Energy bounds for the spin-½ XXZ chain with Thue–Morse bonds

An infinite chain has spins Sₙ of length ½ (ħ = 1). A bond of type A adds SˣₙSˣₙ₊₁ + SʸₙSʸₙ₊₁ + 0.5 SᶻₙSᶻₙ₊₁ to H, and one of type B adds −(SˣₙSˣₙ₊₁ + SʸₙSʸₙ₊₁) − 0.5 SᶻₙSᶻₙ₊₁. The letters are those of the infinite word that A → AB, B → BA generates. Bound the ground-state energy per site, e.

Bounds are rounded outwards (lower ones down, upper ones up). Gaps come from the printed bounds.

The word begins ABBABAABBAABABBABAABABBA. The letter counts transform by [[1, 1], [1, 1]], with leading eigenvalue 2, so A and B have frequencies 1/2 and 1/2. Counting longer words in the substituted ones gives theirs likewise. Share each term equally among the windows of three spins that hold it. H is the sum of the windows' operators, so e is at least the mean of their lowest levels.

bonds | frequency | operator | lowest level
AA | 1/6 | 0.5 (Sˣ₁Sˣ₂ + Sʸ₁Sʸ₂) + 0.25 Sᶻ₁Sᶻ₂ + 0.5 (Sˣ₂Sˣ₃ + Sʸ₂Sʸ₃) + 0.25 Sᶻ₂Sᶻ₃ | −(1 + √33)/16 ≈ −0.4215
AB | 1/3 | 0.5 (Sˣ₁Sˣ₂ + Sʸ₁Sʸ₂) + 0.25 Sᶻ₁Sᶻ₂ − 0.5 (Sˣ₂Sˣ₃ + Sʸ₂Sʸ₃) − 0.25 Sᶻ₂Sᶻ₃ | −0.375
BA | 1/3 | −0.5 (Sˣ₁Sˣ₂ + Sʸ₁Sʸ₂) − 0.25 Sᶻ₁Sᶻ₂ + 0.5 (Sˣ₂Sˣ₃ + Sʸ₂Sʸ₃) + 0.25 Sᶻ₂Sᶻ₃ | −0.375
BB | 1/6 | −0.5 (Sˣ₁Sˣ₂ + Sʸ₁Sʸ₂) − 0.25 Sᶻ₁Sᶻ₂ − 0.5 (Sˣ₂Sˣ₃ + Sʸ₂Sʸ₃) − 0.25 Sᶻ₂Sᶻ₃ | (1 − √33)/16 ≈ −0.2965

So e ≥ −0.3697.

On four spins equal shares give −0.3797. Shares may depend on the word, if they still add up along the chain. These optimized and rounded ones do better:

bonds | frequency | operator | lowest level
AAB | 1/6 | 0.4 (Sˣ₁Sˣ₂ + Sʸ₁Sʸ₂) + 0.5 (Sˣ₂Sˣ₃ + Sʸ₂Sʸ₃) + 0.1 Sᶻ₂Sᶻ₃ − 0.2 (Sˣ₃Sˣ₄ + Sʸ₃Sʸ₄) − 0.1 Sᶻ₃Sᶻ₄ | −0.3892
ABA | 1/6 | 0.1 (Sˣ₁Sˣ₂ + Sʸ₁Sʸ₂) + 0.4 Sᶻ₁Sᶻ₂ − 0.6 (Sˣ₂Sˣ₃ + Sʸ₂Sʸ₃) − 0.3 Sᶻ₂Sᶻ₃ + 0.1 (Sˣ₃Sˣ₄ + Sʸ₃Sʸ₄) + 0.4 Sᶻ₃Sᶻ₄ | −0.3699
ABB | 1/6 | 0.1 (Sˣ₁Sˣ₂ + Sʸ₁Sʸ₂) + 0.4 Sᶻ₁Sᶻ₂ − 0.6 (Sˣ₂Sˣ₃ + Sʸ₂Sʸ₃) − 0.3 Sᶻ₂Sᶻ₃ − 0.2 (Sˣ₃Sˣ₄ + Sʸ₃Sʸ₄) − 0.1 Sᶻ₃Sᶻ₄ | −0.3218
BAA | 1/6 | −0.2 (Sˣ₁Sˣ₂ + Sʸ₁Sʸ₂) − 0.1 Sᶻ₁Sᶻ₂ + 0.5 (Sˣ₂Sˣ₃ + Sʸ₂Sʸ₃) + 0.1 Sᶻ₂Sᶻ₃ + 0.4 (Sˣ₃Sˣ₄ + Sʸ₃Sʸ₄) | −0.3892
BAB | 1/6 | −0.2 (Sˣ₁Sˣ₂ + Sʸ₁Sʸ₂) − 0.1 Sᶻ₁Sᶻ₂ + 0.8 (Sˣ₂Sˣ₃ + Sʸ₂Sʸ₃) − 0.3 Sᶻ₂Sᶻ₃ − 0.2 (Sˣ₃Sˣ₄ + Sʸ₃Sʸ₄) − 0.1 Sᶻ₃Sᶻ₄ | −0.3812
BBA | 1/6 | −0.2 (Sˣ₁Sˣ₂ + Sʸ₁Sʸ₂) − 0.1 Sᶻ₁Sᶻ₂ − 0.6 (Sˣ₂Sˣ₃ + Sʸ₂Sʸ₃) − 0.3 Sᶻ₂Sᶻ₃ + 0.1 (Sˣ₃Sˣ₄ + Sʸ₃Sʸ₄) + 0.4 Sᶻ₃Sᶻ₄ | −0.3218

So e ≥ −0.3622.

From above, cut the chain into blocks in symmetrized ground states, so that cut bonds average to zero. For example, open blocks have ground energies −0.625 for A, −0.375 for B, −1.152 for AAB, −1.325 for ABA, −1.102 for ABB and −1.001 for BAB. Optimized cuts give e ≤ −0.24999 for blocks of up to 2 spins, −0.287 for 4, −0.304 for 6, −0.309 for 8, −0.314 for 10, −0.317 for 12 and −0.318 for 14. With up to six, the main blocks are BABAA (44% of the spins), ABBAA (31%) and BAABA (12%). After 10 substitutions A and B become blocks of 1024 and 1024 spins that tile the chain with the frequencies of A and B. On them, matrix-product states of bond dimension 16 have energies of at most −336.63 and −336.67, so the mean energy over the mean length gives e ≤ −0.328.

In the optimized lower bounds below, each window may pass to the next any operator on their common spins, which can beat the shares printed above. A gap is the distance to −0.328, as a fraction of |e| ≈ 0.328.

spins | words | equal shares | gap | optimized | gap | time
3 | 4 | −0.3697 | 13% | −0.3697 | 13% | 0.2 s
4 | 6 | −0.3797 | 16% | −0.361 | 10% | 0.5 s
5 | 10 | −0.355 | 8.2% | −0.343 | 4.6% | 2 s
6 | 12 | −0.358 | 9.1% | −0.342 | 4.3% | 4 s

Hence −0.342 ≤ e ≤ −0.328. The lower bound comes from the optimized windows of six spins in this table, by a separate certificate that is not printed.